Ground state of 7 particles with the Riesz repulsion 1/r² on a prolate spheroid

7 identical classical particles lie on the spheroid ρ² + (z/2)² = 1 (ρ is the distance from the z axis). Each of the 21 pairs adds v = 1/r², with r the straight-line distance. Enclose the lowest energy E₀ over all configurations.

Bounds are rounded outwards (lower ones down, upper ones up) after allowing for numerical error, which can move even a round value. Gaps come from the printed bounds.

The tangent in r² at r = 3.06 gives v ≥ 0.21359 − 0.011406r² (rounded outwards). All points lie in a ball of squared radius 4, so Σ_pairs r² ≤ 196, and E₀ ≥ 2.24. A regular 7-gon at ρ = 1 has the distances 0.868, 1.564, 1.95. Unrounded, they give v = 1.3280, 0.40899, 0.26302, so E₀ ≤ 14.01.

The best of 600 numerical descents (point group C2), with its particles grouped by place on the meridian, and with distances and energies from the unrounded positions:
particles | ρ | z | azimuths φ (°) | nearest r | Σv within
1 | 0.146 | 1.979 | 228 | 1.465 | 0
2 | 0.89 to 0.92 | 0.77 to 0.9 | 0 132 | 1.46 to 1.54 | 0.361070
1 | 1 | 0 | 263 | 1.683 | 0
2 | 0.89 to 0.92 | −0.9 to −0.77 | 34 166 | 1.46 to 1.54 | 0.361070
1 | 0.146 | −1.979 | 298 | 1.465 | 0
Pairs between rows add 0.888706 (1 with 2), 0.212885 (1 with 3), 0.226227 (1 with 4), 0.063740 (1 with 5), 0.627012 (2 with 3), 1.037945 (2 with 4), 0.226227 (2 with 5), 0.627012 (3 with 4), 0.212885 (3 with 5), 0.888706 (4 with 5). The total, verified and rounded up, gives E₀ ≤ 5.7335.

Let K(x, x′) = Σ_m K_m(s, s′) cos m(φ − φ′), s being the place on the meridian. If each K_m is a positive semidefinite form in a few functions of s, then Σ_ij K, with i = j included, is a sum of squares. Subtracting it and sharing the one-body terms among the pairs gives E₀ ≥ 21 min [v − 2K(x, x′) + W(x) + W(x′)] with W = −K(x, x)/6. With functions adapted to the trial configuration above, a semidefinite program picks K at sampled positions, and the minimum is then bounded rigorously on small cells that cover all positions. Its dual, the relaxed optimum, is a pair distribution that no configuration need have. The table gives its (uncertified) particle count and mean z in zones cut midway between the rows above, omitting zones with under 0.01 and merging neighbours whose means nearly coincide. Gaps are relative to 7a|v′(a)| = 6.57, with a = 1.46 the median nearest distance.
functions for m = 0, 1, … | relaxed optimum | lower bound | gap | seconds
3 1 | 1.7 at 1.87, 1.84 at 0.71, 1.8 at −0.79, 1.66 at −1.85 | 4.59 | 17% | 5.6
5 2 1 | 1.34 at 1.9, 0.99 at 0.78, 2.29 at ≈0, 1.04 at −0.74, 1.34 at −1.9 | 5.462 | 4.1% | 5.3
7 4 2 1 | 1 at 1.99, 2 at 0.81, 1.02 at −0.01, 1.98 at −0.81, 1 at −1.99 | 5.6637 | 1.1% | 6.3
9 6 5 3 2 | 1 at 2, 2.5 at 0.73, 0.01 at −0.04, 2.49 at −0.73, 1 at −2 | 5.6894 | 0.67% | 7.4
12 9 8 7 5 3 2 | 1 at 2, 2.5 at 0.73, 0.01 at −0.02, 2.49 at −0.73, 1 at −2 | 5.6920 | 0.63% | 7.3

Of the best kernel's gap of 0.0415 (with shares from unrounded values), 37% is the trial's Σ_ij K, led by m = 5 (15%), m = 1 (13%), m = 2 (4%) and m = 3 (3%). Passing from sampled positions to whole cells loses 3%, and the rest is pairs above the minimum.

The number n of particles with |z| < 2 cos(7π/16) ≈ 0.39 is 1 in the trial and 0.01 in the best kernel's relaxed optimum. Once n is fixed, pairs with two, one or no particles there can have separate minima. For n = 1 a new kernel gives 6 × 0.2727 + 15 × 0.2706975 ≥ 5.6966. One more kernel is made for n = 0 and one for n = 2 to 7 together (17 s in all), and each n takes the best bound from any kernel, the earlier ones included:
n | E, at least
0 | 5.6920
1 | 5.6966
2 | 5.7122
3 | 5.7345
4 to 7 | 5.7544
Bounds above 5.7335 rule out all but n = 0 to 2 for a ground state. In all, 5.6920 ≤ E₀ ≤ 5.7335, a gap of 0.63% against the tangent's 53%.